Quantum bond vibrations in a C₁₄H₈⁻ skeleton with one four-membered ring and three five-membered rings

In a Su–Schrieffer–Heeger model without Coulomb terms, 15 π electrons in all, each of spin ½, move on 14 carbon atoms, bonded along 1–2–3–4–5–6–7–8–9–10–4, 3–14–6, 5–9, 7–13–12–11–8. The one-electron matrix h has −t on each of the 17 bonds, and each t is the coordinate of its own untruncated oscillator, with the potential (t − 1)²/κ and the quantum ω. In units of an unstrained bond's hopping, κ = 1 and ω = 0.1. Enclose the ground energy E, counted from the free oscillators' zero-point energy.

Bounds are rounded outwards (lower ones down, upper ones up), and both terms of a bond's energy are rounded so as to lower it. The tables' gaps come from the printed numbers.

At t = 1, det(x + h) = x¹⁴ − 17x¹² + 107x¹⁰ − 6x⁹ − 313x⁸ + 46x⁷ + 430x⁶ − 106x⁵ − 238x⁴ + 74x³ + 34x² − 8x − 1. The occupied Hückel levels are −2.669, −2.022, −1.607, −1.318, −0.855, −0.597, −0.328, 0.096, the last singly, which give −18.696. A Lewis structure that doubles 1–2, 3–14, 4–10, 5–6, 7–13, 8–9, at t = 2, gives E ≤ −6·3 = −18.

At any geometry the electrons' energy is at least −tr|X| + μ, with X = h − μ, and tr|X| ≤ tr(A + XA⁻¹X)/2 for every matrix A > 0. That is quadratic in the t's, so H lies above a set of softened harmonic oscillators. For μ = 0 and a diagonal A, each atom adds −A/2. A bond gains −ct², with c the mean of 1/A on its two atoms, and its ground energy is −c/(1 − κc) + (ω/2)(√(1 − κc) − 1).
A = 2.6, as in McClelland's bound, gives E ≥ −14·1.3 − 17(0.625 + 0.0108) = −29.0086. Better, take A = 1.9 on the one atom with one bond, 2.4 on the six atoms with two bonds and 2.8 on the seven atoms with three bonds:
one bond of type 1–2: c = 215/456, 1 − κc = 241/456, energy −0.8922 − 0.0137
two bonds of type 2–2: c = 5/12, 1 − κc = 7/12, energy −0.7143 − 0.0119
seven bonds of type 2–3: c = 65/168, 1 − κc = 103/168, energy −0.6311 − 0.0109
seven bonds of type 3–3: c = 5/14, 1 − κc = 9/14, energy −0.5556 − 0.01
So E ≥ −(1·1.9 + 6·2.4 + 7·2.8)/2 − 1·0.9059 − 2·0.7262 − 7·0.642 − 7·0.5656 = −28.7615.

From above, relaxing the bonds to t = 1 + κp, with p the bond order, moves the levels to −4.01, −3.19, −2.49, −2.12, −1.41, −1.02, −0.69, 0.05, at an elastic cost of 5.603. From the unrounded levels, that determinant gives E ≤ −24.208, and mixing in states with one phonon and one electron–hole pair gives E ≤ −24.289 (30 ms). The tables give upper minus lower bound relative to the upper bound's gain over Hückel, here 5.593. The choice A = |X|, with μ at the Fermi level, makes the inequality exact at one geometry, but here μ lies on the half-filled level, so |X| is singular. The first two rows are worked above, and the last bound is a separate certificate with a full matrix A.
A | E ≥ | gap
a number | −29.0086 | 84%
by number of bonds | −28.7615 | 80%
optimized (0.4 s) | −24.907 | 11%

The optimized A leaves frequencies of 0.05 to 0.82 times ω. Against the determinant it loses 0.699, 49% of that in the potential's minimum and 51% in zero-point energy, while the phonon admixture gains 0.081. Uncertified:
bonds | relaxed t | mean t in the lower bound
1–2 | 1.94 | 1.92
2–3 | 1.33 | 1.35
3–4 | 1.55 | 1.51
3–14 | 1.66 | 1.64
4–5 | 1.43 | 1.39
4–10 | 1.43 | 1.47
5–6 | 1.72 | 1.64
5–9 | 1.22 | 1.32
6–7 | 1.30 | 1.33
6–14 | 1.51 | 1.54
7–8 | 1.50 | 1.51
7–13 | 1.69 | 1.65
8–9 | 1.48 | 1.45
8–11 | 1.55 | 1.56
9–10 | 1.69 | 1.60
11–12 | 1.71 | 1.68
12–13 | 1.57 | 1.59

one change | range of relaxed t | E ≥, optimized A | E ≤ | gap
ω = 0.03 | as above | −24.672 | −24.234 | 7.9%
ω = 0.3 | as above | −25.582 | −24.424 | 20%
ω = 0.5 | as above | −26.196 | −24.536 | 28%
ω = 1 | as above | −27.565 | −24.756 | 46%
κ = 0.1 | 1.03 to 1.09 | −19.362 | −19.251 | 20%
κ = 0.2 | 1.06 to 1.18 | −19.982 | −19.807 | 16%
κ = 0.3 | 1.09 to 1.27 | −20.595 | −20.364 | 14%
κ = 1.2 | 1.24 to 2.13 | −26.156 | −25.422 | 11%
κ = 1.5 | 1.24 to 2.43 | −28.042 | −27.130 | 11%